Bounds from closed walks for the Hubbard model on a two-dimensional net with four-rings, 8-rings and four sites per cell at n = 1

Spin-½ electrons move on an infinite two-dimensional lattice with sites A, B, C and D in each cell. Each cell's bonds, with the far end's cell offset in brackets, are of two types:
  α: B–A(0,1), A–B(1,1), with t = 1
  β: A–C, A–D, B–C, B–D, with t = 2
Coordination numbers are 4 for A and B, and 2 for C and D.

  H = −Σ_bonds t T_ij + Σ_sites U d_i,

with T_ij = Σ_σ (c†_iσ c_jσ + h.c.), n_i = n_i↑ + n_i↓ and d_i = n_i↑ n_i↓. Here U = 10. There is n = 1 electron per site, and e is the ground-state energy per site. What do closed walks prove about e and ⟨d⟩?

Bounds are rounded outwards (lower ones down, upper ones up). Gaps come from the printed bounds, as does the percentage after “at least”, which is rounded down.

The Langer–Mattis bound. The lattice is bipartite, so averaging over particle–hole conjugation makes every ⟨n_iσ⟩ = ½. Then b_iσ = (2n_i,−σ − 1)c_iσ has {b, b†} = 1 and ⟨{c, b†}⟩ = 0, so c and b obey Pauli's principle as two orbitals would. Since d = (c†b + b†c)/4 + n_σ/2, H is quadratic in them apart from U/4 per site, and a level ε of the hopping matrix gives the block [[ε, 1.25], [1.25, 0]] for each spin. Filling the negative levels gives
  e ≥ 2.5 − avg √(ε² + 6.25),
where avg is the mean over that matrix's spectrum. The Fermi sea in a staggered magnetic field ±Δ has ⟨d_i⟩ = ¼ − m_i², m_i being its staggered shift of ⟨n_i↑⟩. With |U|m² ≥ 2Δm − Δ²/|U|,
  e ≤ 2.5 + Δ²/10 − avg √(ε² + Δ²).

At wave vector k the levels solve ε⁴ − (18 + 2 cos(k₁ + 2k₂))ε² + (16 cos k₂ + 16 cos(k₁ + k₂))ε = 0. Let w count the walks of j steps to each site, weighted by the product of their t. Then Σw², averaged over the start, is M_2j = avg ε^2j.
  From A (and likewise B), by j:
    1: 2 on C, D; 1 on B(0,−1), B(1,1). Σw² = 10.
    2: 10 on A; 8 on B; 2 on C(0,−1), D(0,−1), C(1,1), D(1,1); 1 on A(−1,−2), A(1,2). Σw² = 182.
    3: 36 on C, D; 19 on B(0,−1), B(1,1); 8 on A(−1,−1), A(0,−1), A(0,1), A(1,1); 2 on C(−1,−2), D(−1,−2), C(1,2), D(1,2); 1 on B(−1,−3), B(2,3). Σw² = 3588.
    4: 182 on A; 160 on B; 54 on 4 sites; 28 on A(−1,−2), A(1,2); 16 on 7 sites; 8 on B(0,−2), B(2,2); 2 on 4 sites; 1 on A(−2,−4), A(2,4). Σw² = 73894.
    5: 684 on C, D; 426 on B(0,−1), B(1,1); 240 on 4 sites; 88 on 4 sites; 64 on B(−1,−1), B(0,1); 37 on B(−1,−3), B(2,3); 32 on C(1,0), D(1,0); 16 on 8 sites; 2 on 4 sites; 1 on B(−2,−5), B(3,5). Σw² = 1575084.
  From C (and likewise D), by j:
    1: 2 on A, B. Σw² = 8.
    2: 8 on C, D; 2 on A(−1,−1), B(0,−1), A(0,1), B(1,1). Σw² = 144.
    3: 36 on A, B; 4 on C(−1,−1), D(−1,−1), C(0,−1), D(0,−1), C(0,1), D(0,1), C(1,1), D(1,1); 2 on A(−1,−2), B(−1,−2), A(1,2), B(1,2). Σw² = 2736.
    4: 144 on C, D; 54 on A(−1,−1), B(0,−1), A(0,1), B(1,1); 16 on B(−1,−1), A(0,−1), B(0,1), A(1,1); 8 on C(−1,−2), D(−1,−2), C(1,2), D(1,2); 2 on A(−2,−3), B(−1,−3), A(1,3), B(2,3). Σw² = 54432.
    5: 684 on A, B; 140 on 8 sites; 88 on 4 sites; 32 on A(−1,0), B(1,0); 16 on 4 sites; 4 on 8 sites; 2 on 4 sites. Σw² = 1126704.
    6: 2736 on C, D; 1332 on 4 sites; 608 on 4 sites; 352 on 4 sites; 106 on 4 sites; 64 on 4 sites; 32 on 12 sites; 8 on 4 sites; 2 on 4 sites. Σw² = 24116448.
Carried on to j = 6, this gives M_2 = (2 × 10 + 2 × 8)/4 = 9, M_4 = (2 × 182 + 2 × 144)/4 = 163, M_6 = (2 × 3588 + 2 × 2736)/4 = 3162, M_8 = (2 × 73894 + 2 × 54432)/4 = 64163, M_10 = 1350894 and M_12 = 29327374.

In x = ε², the square root has negative even derivatives and positive odd ones. So Gauss's quadrature overestimates its mean, and Radau's, with an extra node at x = 0, underestimates it.
  One Gauss node, at M_2: e ≥ 2.5 − √(9 + 6.25) ≥ −1.4052.
  One Radau node, at M_4/M_2 = 163/9 with weight M_2²/M_4 = 81/163, and Δ = 4.3: 2.5 + 1.849 − (82/163) × 4.3 − (81/163)√(163/9 + 18.49) gives e ≤ −0.8205.
More nodes are zeros of the orthogonal polynomials P_(j+1) = εP_j − a_j P_(j−1), with a_j = 9, 82/9, 1889/738, ≈12.183, ≈5.2514, ≈5.1569. Numbers marked ≈ are rounded from exact fractions, which the later steps use. An equation with ≈ has rounded coefficients, and the nodes solve the exact one. Each sum is of weight × square root, and its bound is certified from unrounded values.
  Gauss, to M_6: 82x² − 1695x + 1889 = 0 at 1.18205 and 19.48868; 0.57294 × 2.72618 + 0.42706 × 5.07333 ≈ 3.72855, so e ≥ −1.2286.
  Radau, to M_8, Δ = 4.3: 1889x² − 62061x + 460325 = 0 at 11.31251 and 21.54138; 0.45551 × 4.30000 + 0.26680 × 5.45917 + 0.27769 × 6.32704 ≈ 5.17216, so e ≤ −0.8231.
  Gauss, to M_10: x³ − 38.105x² + 352.24x − 120.98 ≈ 0 at 0.35711, 14.69390 and 23.05432; 0.49791 × 2.57043 + 0.32930 × 4.57645 + 0.17279 × 5.41335 ≈ 3.72224, so e ≥ −1.2223.
  Radau, to M_12, Δ = 4.3: x³ − 43.262x² + 521.66x − 1377.6 ≈ 0 at 3.65533, 15.89312 and 23.71377; 0.41551 × 4.30000 + 0.10928 × 4.70588 + 0.34122 × 5.86371 + 0.13399 × 6.49644 ≈ 5.17222, so e ≤ −0.8232.
Walks of 16, 24 or 32 steps give −1.2220 ≤ e ≤ −0.8232, in <0.1 s. By Radau's rule the lower formula is at most −1.2219.

Anderson's bound instead spreads one cell of H − μN over equivalent terms of an operator h on the sites A00 A11 B11 C11 D11 A12, numbered from 1, and takes its lowest level over all particle numbers. Sites are named by position, so B10 is site B of cell (1,0). The best weights, at μ = 5, round to
  h = −2(T_13 + T_36)/2 − 2.8(T_24 + T_25)/2 − 5.2(T_34 + T_35)/2 + 2.65 d_2 + 17.35 d_3 + 20(d_4 + d_5)/2 − 1.32 n_2 − 8.68 n_3 − 10(n_4 + n_5)/2.
With 0, 1, 2, … electrons the lowest levels are about 0.00, −11.19, −18.62, −22.31, −24.01, −24.218, −24.218, −24.218, −24.01, −22.31, −18.61, −11.18, 0.00. The proved minimum gives e ≥ [−24.2178 + 5 × 4]/4 ≥ −1.0545.
Below, U varies, and the best bounds' gap is relative to |upper bound|.
U | Langer–Mattis | cluster | upper bound | gap
2.5 | −1.8991 | −1.9999 | −1.7421 | 9.0%
5 | −1.6203 | −1.5944 | −1.3286 | 20%
10 | −1.2220 | −1.0545 | −0.8232 | 28%
20 | −0.7798 | −0.5961 | −0.4398 | 36%
40 | −0.4314 | −0.3111 | −0.2237 | 39%
The cluster is better at U = 5, 10, 20 and 40. At large U the two formulas tend to −18/|U| and −9/|U|.

At U = 10, a matrix-product state of bond dimension 120 on independent strips improves the upper bound to −0.9634, so at least 35% of the gap between the two 32-step bounds lies on the upper side. Thus −1.0545 ≤ e ≤ −0.9634. The lower bound comes from the cluster, as worked above. Since e is concave in U with slope ⟨d⟩, the chord to U = 20 gives ⟨d⟩ ≥ (−0.5961 + 0.9634)/10 ≥ 0.036, and that to U = 2.5 gives ⟨d⟩ ≤ (−0.9634 + 1.8991)/7.5 ≤ 0.125. Uncertified, the lower formula's slope is 0.064, and the best trial state has 0.062.